Diamagnetism and the Landau bound combined

(a) A particle in the plane has H = Π² + V, where Π = p − A and ħ = 2m = 1. The field curl A is B = 2, and V = r⁴. Enclose its lowest energy E₀ over all angular momenta.
(b) As in (a), with V = 2r⁴.

Bounds are rounded outwards (lower ones down, upper ones up). Gaps and percentages come from the rounded numbers as printed.

(a) As [Π₁, Π₂] = iB, Π² − B is a square. By the diamagnetic inequality also Π² ≥ div W − W² for any radial field W, with div W = W′ + W/r. Mixing them in shares θ and 1 − θ gives H ≥ U = V + θB + (1 − θ)(div W − W²).

θ = 1 has U = r⁴ + 2, and so E₀ ≥ 2.

θ = 0 with W = r²/4 + 9r/8 has
  U = r⁴ + (−r⁴/16 − 9r³/16 − 81r²/64 + 3r/4 + 9/4) = 15r⁴/16 − 9r³/16 − 81r²/64 + 3r/4 + 9/4
  U − 33/16 = 15r⁴/16 − 9r³/16 − 81r²/64 + 3r/4 + 3/16 = r(r − 1)²(15r/16 + 21/16) + (27/64)(r − 2/3)² ≥ 0
so E₀ ≥ 33/16 > 2.06.

θ = 2/3 with W = r²/2 + 3r/2 has
  U = r⁴ + (2/3)·2 + (1/3)(−r⁴/4 − 3r³/2 − 9r²/4 + 3r/2 + 3) = 11r⁴/12 − r³/2 − 3r²/4 + r/2 + 7/3
  U − 7/3 = 11r⁴/12 − r³/2 − 3r²/4 + r/2 = r(r − 2/3)²(11r/12 + 1223/2304) + (49/256)r(r − 74/63)² ≥ 0
so E₀ ≥ 7/3 > 2.33.

Upper bound. Take A azimuthal, of size r. Radial states see the potential r⁴ + r². The state ψ = e^(−ar²/2) has ⟨rⁿ⁺²⟩/⟨rⁿ⟩ = (n + 2)/(2a), and kinetic energy a. So ⟨H⟩ = a + 2/a² + 1/a, which has a minimum near a = 1.80, and a = 5/3 gives E₀ ≤ 5/3 + 18/25 + 3/5 = 224/75 < 2.99.

So 2.33 ≤ E₀ ≤ 2.99, a gap of 28% of ⟨Π²⟩ (2.35). Numerically (uncertified) E₀ ≈ 2.952. On the same scale the lower bounds 2.00, 2.06 and 2.33 miss it by 41%, 38% and 26%, and the upper by 1.6%.

(b) θ = 1 has U = 2r⁴ + 2, and so E₀ ≥ 2.

θ = 0 with W = 2r²/5 + 7r/5 has
  U = 2r⁴ + (−4r⁴/25 − 28r³/25 − 49r²/25 + 6r/5 + 14/5) = 46r⁴/25 − 28r³/25 − 49r²/25 + 6r/5 + 14/5
  U − 21/8 = (r − 7/8)²(46r²/25 + 512r/245 + 8/35) + r³/98 + 67r²/1120 ≥ 0
so E₀ ≥ 21/8 > 2.62.

θ = 1/4 with W = r²/2 + 3r/2 has
  U = 2r⁴ + (1/4)·2 + (3/4)(−r⁴/4 − 3r³/2 − 9r²/4 + 3r/2 + 3) = 29r⁴/16 − 9r³/8 − 27r²/16 + 9r/8 + 11/4
  U − 8/3 = 29r⁴/16 − 9r³/8 − 27r²/16 + 9r/8 + 1/12 = (r − 5/6)²(29r²/16 + 91r/48 + 3/25) + 449r²/4800 + 73r/8640 ≥ 0
so E₀ ≥ 8/3 > 2.66.

Upper bound. Take A azimuthal, of size r. Radial states see the potential 2r⁴ + r². The state ψ = e^(−ar²/2) has ⟨rⁿ⁺²⟩/⟨rⁿ⟩ = (n + 2)/(2a), and kinetic energy a. So ⟨H⟩ = a + 4/a² + 1/a, which has a minimum near a = 2.17, and a = 2 gives E₀ ≤ 2 + 1 + 1/2 = 7/2 = 3.5.

So 2.66 ≤ E₀ ≤ 3.50, a gap of 32% of ⟨Π²⟩ (2.61). Numerically (uncertified) E₀ ≈ 3.448. On the same scale the lower bounds 2.00, 2.62 and 2.66 miss it by 55%, 32% and 30%, and the upper by 2.0%.